Bazley's bounds for two particles in a three-dimensional trap, with Rydberg-dressed repulsion

Two particles in ℝ³ have H = ½(p₁² + p₂² + r₁² + r₂²) + V in oscillator units, with V = 100/(1 + r⁶) at distance r. E is the second level with relative angular momentum 1 (as for polarized fermions) and an unexcited centre of mass.

Bounds are rounded outwards (lower ones down, upper ones up). Gaps and other percentages come from the printed numbers.

Write the state as f(r) times the free r exp(−r²/4). On f, H = 4 + K + V, and means ⟨…⟩ have the weight r⁴ exp(−r²/2). Here Krᵏ = k rᵏ − k(k + 3) rᵏ⁻², so Kr² = −10 + 2r². ⟨Krᵏ⟩ = 0 gives ⟨r²⟩ = 5, ⟨r⁴⟩ = 35, ⟨r⁶⟩ = 315, ⟨r⁸⟩ = 3465 and ⟨r¹⁰⟩ = 45045.

K has eigenfunctions f₀ = 1 and f₁ = 1 − (1/5)r², at 0 and 2, and ⟨f₁²⟩ = ⟨1 − (2/5)r² + (1/25)r⁴⟩ = 1 − 2 + 7/5 = 2/5. If P projects on the first n, Schwarz's inequality gives Bazley's V ≥ P(PV⁻¹P)⁻¹P. K plus this smaller operator is an n × n matrix with all other levels untouched, so its levels are lower bounds. V⁻¹ = (1 + r⁶)/100 needs
⟨f₀|1 + r⁶|f₀⟩ = ⟨1 + r⁶⟩ = 1 + 315 = 316
⟨f₀|1 + r⁶|f₁⟩ = ⟨1 − (1/5)r² + r⁶ − (1/5)r⁸⟩ = 1 − 1 + 315 − 693 = −378
⟨f₁|1 + r⁶|f₁⟩ = ⟨1 − (2/5)r² + (1/25)r⁴ + r⁶ − (2/5)r⁸ + (1/25)r¹⁰⟩ = 3656/5.
Normalized, V⁻¹ ≈ [[3.160, −5.977], [−5.977, 18.28]], which is inverted before rounding.
For n = 2, inverting and adding K gives [[0.8293, 0.2711], [0.2711, 2.1434]], with second eigenvalue 1.48635 + √(0.65705² + 0.2711²) ≈ 2.197 < 4, so E − 4 ≥ 2.197.

Rayleigh–Ritz in the same functions gives upper bounds. Here are the bounds on E − 4, with gaps relative to V's shift of this level, about 1.53.
n | lower | upper | gap
2 | 2.197 | 17.341 | 990%
3 | 2.875 | 3.626 | 49%
4 | 3.387 | 3.617 | 15%
8 | 3.480 | 3.540 | 3.9%
16 | 3.5250 | 3.5298 | 0.31%
32 | 3.52870 | 3.52913 | 0.028%
The last step divides the gap by 0.31/0.028 ≈ 11, and 96% of the rest is the lower bound's, measured from the middle of the final enclosure. Inner projections and Rayleigh–Ritz on 24 powers of r, odd ones included (0.31 s), give 3.5291096 ≤ E − 4 ≤ 3.5291186. Altogether 7.5291096 ≤ E ≤ 7.5291186.